Replacing the long-range repulsion in a C₁₂H₁₂ non-Kekulé diradical with one octagon by a short-range lower bound

The molecule is C₁₂H₁₂, with the SMILES [CH2]C(=C)C1=CC=CC([CH2])=CC=C1. Its 12 carbons, numbered in that order, have one π orbital each, and the 12 bonds are 1–2–3, 4–5–6–7–8–9, 10–11–12, 2–4, 4–12 and 8–10. The Hamiltonian is H = −t Σ hᵢⱼ + U Σ nᵢ↑nᵢ↓ + Σ Vᵢⱼ(nᵢ − 1)(nⱼ − 1), where hᵢⱼ = Σσ (c†ᵢσ cⱼσ + h.c.) hops along a bond. Here t = 2.4 eV and U = 11.26 eV. The geometry is idealized as flat, with bonds of 1.4 Å, regular rings, radial bonds from the rings and 120° angles in the chains; 1–2–4–5 is trans. The last sum has each pair of atoms once. At r Å apart, Vᵢⱼ is Ohno's form U/√(1 + (Ur/14.4)²) rounded to 0.01 eV, which at the shortest distances gives 7.59 eV at 1.40 Å, 5.42 eV at 2.33 Å and 5.25 eV at 2.425 Å.

E₀ is the lowest energy of this finite Pariser–Parr–Pople model with 12 π electrons. How much of the repulsion can a short-range model keep, while staying below it as an operator?

Bounds are rounded outwards (lower ones down, upper ones up), and the uniform repulsion W is rounded down. Errors come from the printed numbers.

Up to one-body terms the repulsion is ½Σᵢⱼ Vᵢⱼnᵢnⱼ, with Vᵢᵢ = U. Some of its rows are:
atom 1: 11.26, 7.59, 5.25, 5.25, 3.74, 2.81, 2.43, 2.39, 1.95, 2.68, 3.45, 4.91
atom 2: 7.59, 11.26, 7.59, 7.59, 5.42, 3.67, 2.95, 2.76, 2.19, 2.95, 3.67, 5.42
atom 4: 5.25, 7.59, 5.25, 11.26, 7.59, 4.99, 3.98, 3.72, 2.76, 3.98, 4.99, 7.59
atom 5: 3.74, 5.42, 4.91, 7.59, 11.26, 7.59, 4.99, 3.98, 2.95, 3.72, 3.98, 4.99
atom 6: 2.81, 3.67, 3.45, 4.99, 7.59, 11.26, 7.59, 4.99, 3.67, 3.98, 3.72, 3.98
atom 7: 2.43, 2.95, 2.68, 3.98, 4.99, 7.59, 11.26, 7.59, 5.42, 4.99, 3.98, 3.72

Put xᵢ = nᵢ − 1, so that Σxᵢ = 0; all eigenvalues below are on such neutral vectors. If V − W is positive semidefinite on them, dropping ½x·(V − W)x can only lower the energy. This is Onsager's argument, and it leaves the repulsion W and a one-body potential. The simpler model's ground state, tried in the full H, also gives an upper bound. A uniform on-site W can be as large as V's least eigenvalue, 1.688 eV, whose charge pattern is (0.13, −0.33, 0.13, 0.51, −0.35, 0.27, −0.25, 0.28, −0.06, −0.25, 0.27, −0.35). With W = 1.68 eV, the dropped term's mean in H's numerical ground state is spread over V's eigenvectors as follows.

eigenvalue v | ⟨x²⟩ along it | ½(v − 1.68)⟨x²⟩
1.688 | 0.6753 | 0.003
2.034 | 0.5871 | 0.104
2.415 | 0.6057 | 0.223
2.753 | 0.5304 | 0.285
4.247 | 0.4582 | 0.588
4.653 | 0.3290 | 0.489
6.073 | 0.2402 | 0.528
6.178 | 0.2517 | 0.566
10.485 | 0.1113 | 0.490
12.845 | 0.1108 | 0.619
20.813 | 0.0592 | 0.566

A small semidefinite program then chooses, for each of three ranges, a W that is positive semidefinite on neutral vectors and makes that mean nearly least, and V − W ⪰ 0 is checked exactly after rounding. The table has one entry of each symmetry class where some W isn't 0.

atom or pair | V | W on-site | W up to one bond | W up to two bonds
1 | 11.26 | 5.29 | 5.32 | 6.34
2 | 11.26 | 0.23 | 4.78 | 5.70
4 | 11.26 | 1.37 | 3.63 | 4.23
5 | 11.26 | 1.30 | 3.61 | 5.27
6 | 11.26 | 2.05 | 5.87 | 6.98
7 | 11.26 | 2.55 | 4.98 | 6.65
8 | 11.26 | 0.08 | 1.68 | 4.50
9 | 11.26 | 6.03 | 4.82 | 6.20
1–2 | 7.59 | 0 | 1.98 | 2.70
2–4 | 7.59 | 0 | 1.17 | 1.61
4–5 | 7.59 | 0 | 0.94 | 1.53
5–6 | 7.59 | 0 | 1.70 | 2.94
6–7 | 7.59 | 0 | 2.33 | 3.42
7–8 | 7.59 | 0 | 0.74 | 2.19
8–9 | 7.59 | 0 | −0.23 | 1.86
1–3 | 5.25 | 0 | 0 | 1.51
1–4 | 5.25 | 0 | 0 | 0.03
2–5 | 5.42 | 0 | 0 | 0.36
4–6 | 4.99 | 0 | 0 | 0.33
5–7 | 4.99 | 0 | 0 | 1.01
5–12 | 4.99 | 0 | 0 | 0.18
6–8 | 4.99 | 0 | 0 | 0.35
7–9 | 5.42 | 0 | 0 | 0.96
7–10 | 4.99 | 0 | 0 | 0.46

Each interacting model's energy is certified by Barta's inequality in Lieb's cone of spin-reflection-positive states, in about 13 s. The best determinant found, which breaks spin symmetry with |n↑ − n↓| up to 0.70, gives −22.909 eV, which is 1.354 eV above the last row's upper bound. Errors are measured from that bound, as shares of this correlation energy.

W | largest eigenvalue of V − W | dropped term's mean in H's state | Σ⟨nᵢ↑nᵢ↓⟩ in the simpler model | E₀ ≥ | E₀ ≤ | lower bound's error
none (Hartree) | 20.81 | 7.785 | degenerate | −34.112 | – | 727%
uniform on-site | 19.13 | 4.461 | 2.48 | −29.669 | −22.967 | 399%
on-site | 18.35 | 3.446 | 2.28 | −28.373 | −23.372 | 304%
up to one bond | 14.84 | 1.544 | 2.14 | −25.991 | −24.023 | 128%
up to two bonds | 10.43 | 0.822 | 2.07 | −25.149 | −24.187 | 65%
all of V | 0.00 | 0.000 | 1.98 | −24.264 | −24.263 | –

Cutting V off in the fluctuations x, while keeping the one-body potential, isn't safe. Taking U alone or U and the bonds' Vᵢⱼ as W leaves least eigenvalues of −9.57 and −11.16 eV in V − W, and gives energies of about −14.173 and −32.973 eV, the first of which is above E₀.